One hole at infinite repulsion on two tetrahedra that share a corner

Six electrons, at most one to a site, move with the hopping T for each spin, whose one-particle matrix is also called T. For this Hamiltonian H, enclose the lowest eigenvalue E₀, and compare it with the fully polarized states, for
  (a) T = −(c₁†c₂ + c₁†c₃ + c₁†c₄ + c₂†c₃ + c₂†c₄ + 3c₃†c₄ + c₄†c₅ + 3c₄†c₆ + c₄†c₇ + c₅†c₆ + c₅†c₇ + c₆†c₇ + h.c.)
  (b) T = −(2c₁†c₂ + 2c₁†c₃ + c₁†c₄ + 2c₂†c₃ + c₂†c₄ + c₃†c₄ + c₄†c₅ + c₄†c₆ + c₄†c₇ + 2c₅†c₆ + 2c₅†c₇ + 2c₆†c₇ + h.c.)
  (c) T = −(2c₁†c₂ + c₁†c₃ + 2c₁†c₄ + c₂†c₃ + 2c₂†c₄ + c₃†c₄ + c₄†c₅ + c₄†c₆ + c₄†c₇ + 2c₅†c₆ + c₅†c₇ + c₆†c₇ + h.c.)

Bounds are rounded outwards (lower ones down, upper ones up). Percentages come from the rounded numbers as printed.

(a) Split a state by the hole's site. Each hop maps one part unitarily onto another, so by Cauchy–Schwarz the energy is at least that of one particle whose amplitudes are the parts' norms, with every hopping negative (Nagaoka). For a positive vector, the least ratio of image to vector bounds that matrix from below. The negative hoppings map (7, 7, 13, 19, 7, 13, 7) to (−39, −39, −71, −106, −39, −71, −39), so E₀ ≥ −106/19 ≥ −5.5790.

Among polarized electrons the hole moves with −T. For the hole's amplitudes x in a polarized state, xᵀ(9/2 − T)x = (1/18)(9x₁ + 2x₂ + 2x₃ + 2x₄)² + (7/198)(11x₂ + 2x₃ + 2x₄)² + (1/2002)(91x₃ + 58x₄)² + (1/18)(2x₄ + 9x₅ + 2x₆ + 2x₇)² + (7/198)(2x₄ + 2x₆ + 11x₇)² + (1/2002)(58x₄ + 91x₆)² + (75/182)x₄², so no polarized state lies below −9/2.

Pair the electrons instead, in singlets (i,j) = (c†ᵢ↑c†ⱼ↓ + c†ⱼ↑c†ᵢ↓)/√2, and add up one pairing for each site of the hole:
hole | singlets | amplitude a
1 | (2,6)(3,4)(5,7) | −1
2 | (1,6)(3,4)(5,7) | 2
3 | (1,6)(2,4)(5,7) | 4
4 | (1,6)(2,3)(5,7) | 6
5 | (1,7)(2,3)(4,6) | −1
6 | (1,4)(2,3)(5,7) | 4
7 | (1,5)(2,3)(4,6) | −1
A hop moves one end of a singlet, and each loop of 2k sites by which two pairings differ gives their overlap a factor (−½)ᵏ⁻¹. The hops have the overlaps 1 on 1–2, 2–3, 2–4, 3–4, 4–6, 5–7; −1/2 on 1–3, 1–4, 4–5, 4–7, 5–6, 6–7. So ⟨H⟩ = −2Σ |Tᵢⱼ|·overlap·aᵢaⱼ/Σ aᵢ² = −2(−2 + 2 + 3 + 8 + 12 + 72 + 3 + 72 + 3 + 2 + 1 + 2)/75 = −356/75 ≤ −4.7466, and no ground state is fully polarized.

Hence −5.5790 ≤ E₀ ≤ −4.7466, a gap of 18% of the trial energy's depth below the spectrum's mean (at 0). Numerically (uncertified) E₀ ≈ −4.9835, so the lower bound has 72% of the slack.

(b) The negative hoppings map (6, 6, 6, 7, 6, 6, 6) to (−31, −31, −31, −36, −31, −31, −31), so E₀ ≥ −31/6 ≥ −5.1667.

For the hole's amplitudes x in a polarized state, xᵀ(2 − T)x = (1/2)(2x₁ + 2x₂ + 2x₃ + x₄)² + (1/2)(x₄ + 2x₅ + 2x₆ + 2x₇)² + x₄², so no polarized state lies below −2.

Pair the electrons instead:
hole | singlets | amplitude a
1 | (2,6)(3,7)(4,5) | 0
2 | (1,6)(3,7)(4,5) | 0
3 | (1,2)(4,5)(6,7) | 0
4 | (1,2)(3,6)(5,7) | 0
5 | (1,4)(2,3)(6,7) | 1
6 | (1,4)(2,3)(5,7) | 1
7 | (1,4)(2,3)(5,6) | 1
The hops have the overlaps 1 on 1–2, 5–6, 5–7, 6–7; −1/2 on 1–3, 2–3, 3–4, 4–6; 1/4 on 1–4, 2–4, 4–5, 4–7. So ⟨H⟩ = −2(2 + 2 + 2)/3 = −4, and no ground state is fully polarized.

Hence −5.1667 ≤ E₀ ≤ −4, a gap of 29% of the trial energy's depth below the spectrum's mean (at 0). Numerically E₀ ≈ −4.0000, so the lower bound has all of the slack.

(c) The negative hoppings map (17, 17, 11, 21, 10, 10, 8) to (−87, −87, −55, −107, −49, −49, −41), so E₀ ≥ −41/8 = −5.125.

For the hole's amplitudes x in a polarized state, xᵀ(5/2 − T)x = (1/10)(5x₁ + 4x₂ + 2x₃ + 4x₄)² + (1/90)(9x₂ + 2x₃ + 4x₄)² + (1/666)(37x₃ + 2x₄)² + (1/10)(2x₄ + 5x₅ + 4x₆ + 2x₇)² + (1/90)(2x₄ + 9x₆ + 2x₇)² + (1/666)(10x₄ + 37x₇)² + (9/74)x₄², so no polarized state lies below −5/2.

Pair the electrons instead:
hole | singlets | amplitude a
1 | (2,4)(3,5)(6,7) | 6
2 | (1,4)(3,5)(6,7) | 6
3 | (1,2)(4,5)(6,7) | 0
4 | (1,2)(3,5)(6,7) | 7
5 | (1,2)(3,4)(6,7) | 1
6 | (1,2)(3,5)(4,7) | 2
7 | (1,2)(3,5)(4,6) | 2
The hops have the overlaps 1 on 1–2, 1–4, 2–4, 3–4, 4–5, 4–6, 4–7, 6–7; −1/2 on 1–3, 2–3, 5–6, 5–7. So ⟨H⟩ = −2(72 + 84 + 84 + 7 + 14 + 14 − 2 − 1 + 4)/130 = −276/65 ≤ −4.2461, and no ground state is fully polarized.

Hence −5.125 ≤ E₀ ≤ −4.2461, a gap of 21% of the trial energy's depth below the spectrum's mean (at 0). Numerically E₀ ≈ −4.3522, so the lower bound has 88% of the slack.